Ground-state bootstrap of an anharmonic well in a magnetic field

A spinless particle of unit mass and charge moves in ℝ², with ħ = 1, in a uniform field B = 4 across the plane. H = ½(p − A)² + V, with A = ½B(−y, x) and
  V = −0.5(x² + y²) − 0.5(x² + y²)² + 0.25x²y² + 0.5(x² + y²)³ − 2x².
Bound the ground energy E₀ on both sides.

Bounds, including those on V and trial energies, are rounded outwards (lower ones down, upper ones up). Widths, growth factors and percentages come from the printed numbers, and keep two significant digits.

Expanded,
  H = 0.5p_x² + 0.5p_y² − 2xp_y + 2yp_x + 0.5x⁶ + 1.5x⁴y² + 1.5x²y⁴ + 0.5y⁶ − 0.5x⁴ − 0.75x²y² − 0.5y⁴ − 0.5x² + 1.5y².
Means are averaged over the symmetries (x, y) → (−x, −y); y → −y with complex conjugation. The equations of motion are
  i[H, x] = p_x + 2y
  i[H, y] = p_y − 2x
  i[H, p_x] = 2p_y − 3x⁵ − 6x³y² − 3xy⁴ + 2x³ + 1.5xy² + x
  i[H, p_y] = −2p_x − 3x⁴y − 6x²y³ − 3y⁵ + 1.5x²y + 2y³ − 3y
and stationarity gives
  O = xy: ⟨xp_y⟩ + ⟨yp_x⟩ − 2⟨x²⟩ + 2⟨y²⟩ = 0
  O = xp_x: ⟨p_x²⟩ + 2⟨xp_y⟩ + 2⟨yp_x⟩ − 3⟨x⁶⟩ − 6⟨x⁴y²⟩ − 3⟨x²y⁴⟩ + 2⟨x⁴⟩ + 1.5⟨x²y²⟩ + ⟨x²⟩ = 0
  O = yp_y: ⟨p_y²⟩ − 2⟨xp_y⟩ − 2⟨yp_x⟩ − 3⟨x⁴y²⟩ − 6⟨x²y⁴⟩ − 3⟨y⁶⟩ + 1.5⟨x²y²⟩ + 2⟨y⁴⟩ − 3⟨y²⟩ = 0
No operator lowers the ground energy, so ⟨O†[H, O]⟩ ≥ 0:
  O = x − iy: −⟨xp_y⟩ + ⟨yp_x⟩ + 2⟨x²⟩ + 2⟨y²⟩ + 1 ≥ 0
  O = p_x + ip_y: −2⟨p_x²⟩ − 2⟨p_y²⟩ + 3⟨x⁵p_y⟩ − 3⟨x⁴yp_x⟩ + 6⟨x³y²p_y⟩ − 6⟨x²y³p_x⟩ + 3⟨xy⁴p_y⟩ − 3⟨y⁵p_x⟩ − 2⟨x³p_y⟩ + 1.5⟨x²yp_x⟩ − 1.5⟨xy²p_y⟩ + 2⟨y³p_x⟩ − ⟨xp_y⟩ − 3⟨yp_x⟩ + 9⟨x⁴⟩ + 18⟨x²y²⟩ + 9⟨y⁴⟩ − 3.75⟨x²⟩ − 3.75⟨y²⟩ + 1 ≥ 0
  O = p_x − ip_y: 2⟨p_x²⟩ + 2⟨p_y²⟩ − 3⟨x⁵p_y⟩ + 3⟨x⁴yp_x⟩ − 6⟨x³y²p_y⟩ + 6⟨x²y³p_x⟩ − 3⟨xy⁴p_y⟩ + 3⟨y⁵p_x⟩ + 2⟨x³p_y⟩ − 1.5⟨x²yp_x⟩ + 1.5⟨xy²p_y⟩ − 2⟨y³p_x⟩ + ⟨xp_y⟩ + 3⟨yp_x⟩ + 9⟨x⁴⟩ + 18⟨x²y²⟩ + 9⟨y⁴⟩ − 3.75⟨x²⟩ − 3.75⟨y²⟩ + 1 ≥ 0
  O = p_x − ix: −⟨p_x²⟩ + 2⟨xp_y⟩ − 2⟨yp_x⟩ − 3⟨x⁶⟩ − 6⟨x⁴y²⟩ − 3⟨x²y⁴⟩ + 9.5⟨x⁴⟩ + 10.5⟨x²y²⟩ + 1.5⟨y⁴⟩ − 2⟨x²⟩ − 0.75⟨y²⟩ ≥ 0
  O = p_y − iy: −⟨p_y²⟩ + 2⟨xp_y⟩ − 2⟨yp_x⟩ − 3⟨x⁴y²⟩ − 6⟨x²y⁴⟩ − 3⟨y⁶⟩ + 1.5⟨x⁴⟩ + 10.5⟨x²y²⟩ + 9.5⟨y⁴⟩ − 0.75⟨x²⟩ − 6⟨y²⟩ + 2 ≥ 0
Products of x and p are Weyl-ordered.

The lowest Landau level and V ≥ −3.241, which a sum of squares proves, give E₀ ≥ −1.241. With mixed moments, H equals 0.06 + Σ v†Gv, where the positive pivots of G's Gaussian elimination show that it is a sum of squares:
  v = (x², 1), G = [0.4486, −0.56405; −0.56405, 0.7423], pivots ≈ 0.45, 0.033
    v†Gv = 0.4486x⁴ − 1.1281x² + 0.7423
  v = (p_y, ip_x, iy³, ix²y, x³, iy, x), G = [0.5, −0.3057, −0.3212, −0.6401, 0, −0.5645, −1; −0.3057, 0.5, 0, 0, 0.3946, 1, 0.2378; −0.3212, 0, 0.5, 0.75, −0.2475, −0.25, 0.8767; −0.6401, 0, 0.75, 1.5, −0.4933, −0.375, 1.747; 0, 0.3946, −0.2475, −0.4933, 0.5, 0.8253, −0.4743; −0.5645, 1, −0.25, −0.375, 0.8253, 2.4636, 0.3475; −1, 0.2378, 0.8767, 1.747, −0.4743, 0.3475, 2.452], pivots ≈ 0.50, 0.31, 0.17, 0.14, 0.0027, 0.015, 0.0018
    v†Gv = 0.5p_x² + 0.5p_y² − 2xp_y + 2yp_x + 0.5x⁶ + 1.5x⁴y² + 1.5x²y⁴ + 0.5y⁶ − 0.9486x⁴ − 0.75x²y² − 0.5y⁴ + 0.6281x² + 1.5y² − 0.8023
So E₀ ≥ 0.06.

By themselves, squares O†O with O above weight 3 add nothing, since their leading terms can't cancel. They count in the rows that impose both ⟨O†O⟩ ≥ 0 and ⟨O†[H, O]⟩ ≥ 0. The weights are 1 for x and y and 3 for each momentum. The table has the least and greatest ⟨H⟩ that the constraints allow, for all O up to a weight, from exactly checked semidefinite duals. The width between them is relative to E₀ − min V ≈ 3.83.

constraints | free moments | lower | upper | width | seconds
squares only | 17 | 0.10 | none | — | 0.02
both, weight 3 | 17 | 0.11 | 1.56 | 0.38 | 0.06
both, weight 4 | 30 | 0.517 | 1.12 | 0.16 | 0.1
both, weight 5 | 46 | 0.566 | 0.83 | 0.069 | 0.3
both, weight 6 | 63 | 0.58722 | 0.671 | 0.022 | 1
both, weight 7 | 87 | 0.58773391 | 0.602 | 0.0037 | 3
both, weight 8 | 117 | 0.58773448 | 0.5950 | 0.0019 | 13
both, weight 9 | 147 | 0.58773448 | 0.58773459 | 2.9×10⁻⁸ | 48

A trial state with 46 oscillator states a mode gives E₀ ≤ 0.58773449. With constraints left out at weight 7, each bound's distance from the opposite end of the best interval, [0.58773448, 0.58773449], grows by the factor in brackets:

restriction | lower | upper
momenta appear in no product | 0.44 (×2.5×10⁵) | 1.29 (×49)
no product of two momenta | 0.5805 (×12000) | 0.70 (×7.9)
no O above weight 3 mixes variables | 0.559 (×50000) | 0.90 (×22)
⟨O†[H, O]⟩ ≥ 0 only to weight 6, stationarity kept | 0.587717 (×30) | 0.623 (×2.5)
⟨O†O⟩ only to weight 6 | 0.587704 (×53) | 0.611 (×1.6)

With ⟨H⟩ at most the trial state's energy, the constraints bound other means, beside uncertified values.

mean of | certified at weight 7 | an optimum with squares only
L = xp_y − yp_x | [1.83158, 1.83165] | 2.24
x² + y² | [1.23101, 1.23103] | 1.43
x² − y² | [0.82874, 0.82876] | 1.09
(x² + y²)² | [1.97128, 1.97132] | 2.10

The trial states (x + iy)ᵐ exp(−(x² + y²)/4v) have energies
  m = 0: 0.25/v + v − 3.75v² + 24v³ ≤ 1.390 at v = 0.26
  m = 1: 0.5/v − 2 + 2v − 11.25v² + 96v³ ≤ 1.191 at v = 0.22
  m = 2: 0.75/v − 4 + 3v − 22.5v² + 240v³ ≤ 1.352 at v = 0.19
At B = 0, weight 7 and a trial state put the ground energy in [−0.343229, −0.343228], so the diamagnetic shift is in [0.93096248, 0.93096349]. Keeping the zero-field state adds B²⟨x² + y²⟩/8 ≈ 2.09, which is 120% above the shift's upper bound. In other fields, at weight 7:

B | E₀ | ⟨xp_y − yp_x⟩
2 | [0.000141, 0.000226] | [0.4530, 0.4535]
6 | [1.2632, 1.2704] | [3.191, 3.220]
8 | [2.0238, 2.0272] | [4.646, 4.658]